Casimir bounds for spins 5/2 on a square pyramid

All 5 sites have spin s = 5/2. H = Σ J Sᵢ·Sⱼ over 8 bonds:
J = 2 on 1–2, 1–4, 2–3, 3–4
J = 1 on 1–5, 2–5, 3–5, 4–5
Bound E₀, the lowest of its 7776 energies, by splitting H into solvable pieces.

Bounds are rounded outwards (lower ones down, upper ones up). Gaps come from the printed bounds.

If H is a sum of pieces, E₀ is at least the sum of their lowest eigenvalues. S(A) sums the spins on the sites A, so S(A)² = Σ s(s+1) + 2Σ Sᵢ·Sⱼ. Two such spins of sizes a and b, coupled to c (written a ⊗ b → c), have S(A)·S(B) = [c(c+1) − a(a+1) − b(b+1)]/2. Images are under the 8 symmetries generated by (2 4) and (1 2)(3 4).

Minimizing each bond, E₀ ≥ −4×2×(5/2)×(5/2 + 1) − 4×(5/2)×(5/2 + 1) = −105. That would need S₅·S(1,2,3,4) = −4×8.75 = −35, below its minimum −27.5.

A star is a site with some of its neighbours. A linear program shares the couplings among stars:
  S₁·S(2,4,5) ≥ −(5/2)×(15/2 + 1) = −21.25; likewise S₂·S(1,3,5), S₃·S(2,4,5) and S₄·S(1,3,5)
Pairs in several pieces get their full J: 2×1 = 2 on 1–2 (and pairs equivalent by symmetry). So E₀ ≥ −4×21.25 = −85. No weights do better: ⟨Sᵢ·Sⱼ⟩ = −7.5 on 1–2, 1–4, 2–3, 3–4; −6.25 on 1–5, 2–5, 3–5, 4–5 obeys all such inequalities at this energy. But it makes S(1,2,5)² = 26.25 + 2×(−7.5 − 2×6.25) = −13.75, below its minimum 0.75.

Adding triangles:
  0.75 S₁·S(2,4) ≥ −0.75×(5/2)×(5 + 1) = −11.25; likewise S₂·S(1,3), S₃·S(2,4) and S₄·S(1,3)
  0.25 S(1,2,5)² ≥ 0.25×(1/2)×(3/2) = 0.1875; likewise S(1,4,5)², S(2,3,5)² and S(3,4,5)²
Pairs in several pieces get their full J: 2×0.75 + 0.5 = 2 on 1–2; 2×0.5 = 1 on 1–5 (and pairs equivalent by symmetry). Subtract the squares' s(s+1) terms, 3×8.75 = 26.25. So E₀ ≥ −4×11.25 + 4×0.1875 − 26.25 = −70.5. Bicliques such as S(1,3)·S(2,4,5) gain nothing.

S(A)², S(B)² and S(A)·S(B) commute, so mixed pieces are solvable too, bonded or not:
  S₅·S(1,2,3,4) + S(1,2,3,4)² is least at 5/2 ⊗ 1 → 3/2: (−3.5) + 2 = −1.5
  −2 S₁·S₃ ≥ −2×(5/2)×(5/2) = −12.5; likewise S₂·S₄
Pairs in several pieces get their full J: 2 − 2 = 0 on 1–3 (and pairs equivalent by symmetry). Subtract the squares' s(s+1) terms, 4×8.75 = 35. So E₀ ≥ −1.5 − 2×12.5 − 35 = −61.5.

Any state's mean energy bounds E₀ from above. A collinear state with 2, 4 down frustrates 1–5, 3–5 and gives −4×12.5 − 2×6.25 + 2×6.25 = −50. In a coupled state Sᵢ acts as gᵢS(A) (projection theorem), with g = 1 at first. Joining A to B adds the energy K times the product S(A)·S(B), where K = Σ J gᵢgⱼ over the bonds between them:
  Align S(1,3) to 5: g = 1/2.
  Align S(2,4) to 5: g = 1/2.
  S(1,3) with S(2,4), 5 ⊗ 5 → 1: product (2 − 30 − 30)/2 = −29, K = 4×2×(1/2)×(1/2) = 2, energy −58; g scales by 1/2 and 1/2.
  S(1,2,3,4) with S₅, 1 ⊗ 5/2 → 3/2: product (3.75 − 2 − 8.75)/2 = −3.5, K = 4×1×(1/4) = 1, energy −3.5.
So E₀ ≤ −58 − 3.5 = −61.5, with S = 3/2.

method | certified E₀ | relative gap to −61.500
8 bonds | ≥ −105.000 | 71%
+ 27 stars | ≥ −85.000 | 38%
+ 4 triangles | ≥ −70.500 | 15%
+ 7 bicliques | ≥ −70.500 | 15%
3 pieces as above | ≥ −61.500 | 0
SDP, ⟨O†O⟩ ≥ 0 for O linear in the spins (3 moments, <0.1 s) | ≥ −72.188 | 17%
SDP, O quadratic (16 moments, <0.1 s) | ≥ −61.563 | 0.10%
collinear | ≤ −50.000 | 19%
coupled | ≤ −61.500 | 0

The bounds meet: E₀ = −61.5 exactly, and the coupled state minimizes every piece of the last split at once.